A two-dimensional donor with Rashba and Dresselhaus couplings, in a Zeeman field

In effective atomic units, H = ½p² + 2σ_xp_y − σ_z − 1/r, with Pauli matrices σ. The Rashba and Dresselhaus constants are 1 and 1, with x along [110]. Enclose E, the lowest level with J_z = L_z + σ_z/2 ≡ −1/2 mod 2, in the 2D continuum.

Bounds, including intermediate ones, are rounded outwards (lower ones down, upper ones up). Gaps and percentages come from the printed numbers.

Without the attraction, H₀ has the lowest band ½p² − √((2p_y)² + 1²). At its minimum the spin makes an angle with the field whose cosine is 0.25, and the energy is E₀ = −2²/2 − 1²/8 = −2.125.

Absorbing the coupling into a matrix gauge field costs at most 4/2, so the diamagnetic inequality gives E ≥ −2 − 2 − 1 = −5. Giving 0.25p² to the attraction puts its lowest level in this sector, n = 1/2, at −2/0.5. Then the band of H₀ − 0.25p² starts at −2²/1 − 0.5·1²/8 = −4.0625. Together, E ≥ −8.063. From above, the trial function e^(−λr) with n, m, spin = 1/2, 0, ↓ has ⟨H⟩ = 0.5λ² − 2λ + 1, and λ = 2 gives E ≤ −1.

To prove E ≥ ε, show that H − ε has no negative eigenvalue. For a share t of the kinetic energy, write H − ε = [t(p² + λ²)/2 − 1/r] + W. The bracket is diagonal in the Sturmians, which are Coulomb functions with the common exponent λ and ⟨1/r⟩ = 1. Its entries are tλn − 1, with n = radial nodes + |m| + ½, so only the first few are negative. If W ≥ 0, then W ≥ WP(PWP)⁻¹PW for any projector P (Aronszajn), and with P on a few Sturmians that leaves a finite matrix. For one function φ, with w = ⟨s, Wφ⟩ on each Sturmian s, the determinant changes sign, so that one negative eigenvalue is lifted, if ⟨φ, Wφ⟩ + Σw²/(tλn − 1) < 0. Sturmians left out of a table have w = 0.

Take t = 0.35, λ = 3 and ε = −4.9. Then the band of H₀ − 0.175p² starts at −2²/1.3 − 0.65·1²/8 ≥ −3.15818. That is at least ε + tλ²/2 = −3.325, so W ≥ 0. For the single Sturmian φ with n, m, spin = 1/2, 0, ↓,
  Wφ = [0.975/r + 0.4 + 2σ_xp_y − σ_z]φ.
The table has each operator's element between s and φ at λ = 1. By scaling, w is their sum with the weights 0.4/3 ≈ 0.13333, 2 and −1/3 ≈ −0.33333, plus 0.975 for s = φ.
s (n, m, spin) | overlap | σ_xp_y | σ_z | w | tλn − 1 | w²/(tλn − 1)
1/2, 0, ↓ | 1/2 | 0 | −1/2 | 1.208 | −0.475 | −3.072
3/2, 0, ↓ | −1/2 | 0 | 1/2 | −0.2333 | 0.575 | 0.09466
3/2, 1, ↑ | 0 | √2/4 | 0 | 0.7071 | 0.575 | 0.8695
3/2, −1, ↑ | 0 | −√2/4 | 0 | −0.7071 | 0.575 | 0.8695
The last column and ⟨φ, Wφ⟩ = 1.208 add up to −0.030 < 0. That lifts the bracket's only negative entry, so E ≥ −4.9.

A mixture φ = Σ c·s does better, at t = 0.33, λ = 2.5 and ε = −4.21. Then the band of H₀ − 0.165p² starts at −2²/1.34 − 0.67·1²/8 ≥ −3.06883. That covers ε + tλ²/2 = −3.17875. With ⟨X⟩ for ⟨s, Xφ⟩ at λ = 2.5,
  w = ⟨s, Wφ⟩ = 1.675·n·c + 1.085⟨1⟩ + 2⟨σ_xp_y⟩ − ⟨σ_z⟩.
s (n, m, spin) | c | ⟨1⟩ | ⟨σ_xp_y⟩ | ⟨σ_z⟩ | w | tλn − 1 | w²/(tλn − 1)
1/2, 0, ↓ | 10 | 1.8000 | −1.4142 | −1.8000 | 9.2996 | −0.5875 | −147.20
3/2, 0, ↓ | 1 | −1.4000 | 0 | 1.4000 | −0.40650 | 0.2375 | 0.696
3/2, 1, ↑ | −2 | −1.2000 | 3.5355 | −1.2000 | 1.9440 | 0.2375 | 15.912
3/2, −1, ↑ | 2 | 1.2000 | −3.5355 | 1.2000 | −1.9440 | 0.2375 | 15.912
5/2, 0, ↓ | 0 | −0.40000 | 1.4142 | 0.40000 | 1.9944 | 1.0625 | 3.7437
5/2, 1, ↑ | 0 | 0.69282 | 0.61237 | 0.69282 | 1.2836 | 1.0625 | 1.5507
5/2, −1, ↑ | 0 | −0.69282 | −0.61237 | −0.69282 | −1.2836 | 1.0625 | 1.5507
5/2, 2, ↓ | 0 | 0 | −1.7321 | 0 | −3.4642 | 1.0625 | 11.295
5/2, −2, ↓ | 0 | 0 | −1.7321 | 0 | −3.4642 | 1.0625 | 11.295
Here Σ cw = 84.81 and the last column sums to −85.24. Their total is negative, so E ≥ −4.21.

Now P takes all Sturmians with n ≤ N. The upper bound is Rayleigh–Ritz's in the same shells, with its own λ, and both are checked in interval arithmetic.
N | functions | λ | t | lower | upper | gap/binding | seconds, given λ
1/2 | 1 | 3 | 0.35 | −4.9 | −1.0 | 2.4 | 0.009
3/2 | 4 | 2.8 | 0.3 | −4.15 | −3.22 | 0.56 | 0.009
5/2 | 9 | 2.8 | 0.266 | −3.866 | −3.65 | 0.13 | 0.01
9/2 | 25 | 2.8 | 0.256 | −3.7884 | −3.7760 | 0.0075 | 0.01
13/2 | 49 | 2.8 | 0.255 | −3.78401 | −3.78338 | 3.8e-4 | 0.02
19/2 | 100 | 2.5 | 0.285 | −3.7837915 | −3.7837847 | 4.1e-6 | 0.03
27/2 | 196 | 2.5 | 0.28 | −3.783788961 | −3.783788946 | 9.0e-9 | 0.04
The binding energy obeys 1.658788946 ≤ E₀ − E ≤ 1.658788961, and relative gaps use its lower end. The earlier lower bounds fall short of the best upper one by 73% (diamagnetic inequality), 258% (shared kinetic energy), 67% (one-function projection) and 26% (mixture).

Perturbation theory from −2 adds 1 at first order, and −2 (|m| = 1) at second order. Its total, −3.000, is above the best upper bound by 47% of the binding energy.

Keeping only the lowest angular momenta, at N = 13/2 and the same λ, with t searched afresh:
max abs(m) | its weight in ψ at N = 27/2 (uncertified) | lower | upper
0 | 0.4549 | −4.71 | −0.9
1 | 0.4386 | −4.13 | −3.32
2 | 0.0768 | −3.858 | −3.691
3 | 0.0244 | −3.803 | −3.763
4 | 0.0039 | −3.7870 | −3.7793

The best Ritz function's moments (uncertified), with the first trial's in brackets, are ⟨1/r⟩ ≈ 3.38 (4.00), ⟨r⟩ ≈ 0.590 (0.500), ⟨σ_xp_y⟩ ≈ −2.16 (0) and ⟨σ_z⟩ ≈ −0.0715 (−1.00).

Varying the Zeeman field:
Zeeman field | E₀ | binding at least | at most
0 | −2 | 1.9999 | 2.0001
0.5 | −65/32 | 1.8252 | 1.8253
1 | −2.125 | 1.6587 | 1.6588
2 | −2.5 | 1.3626 | 1.3627
4 | −4 | 0.8351 | 0.8352

The sector's lowest level of H + gσ_z is concave in g, and its slope is the mean ⟨σ_z⟩. So the chords between lower bounds at ±g and E ≤ −3.783788946 enclose that mean.
g | lower at g | lower at −g | mean ≥ | ≤
0.3 | −3.818636167 | −3.775876625 | −0.117 | −0.026
0.03 | −3.786069425 | −3.781778223 | −0.0761 | −0.0670
0.003 | −3.784004877 | −3.783575742 | −0.07198 | −0.07106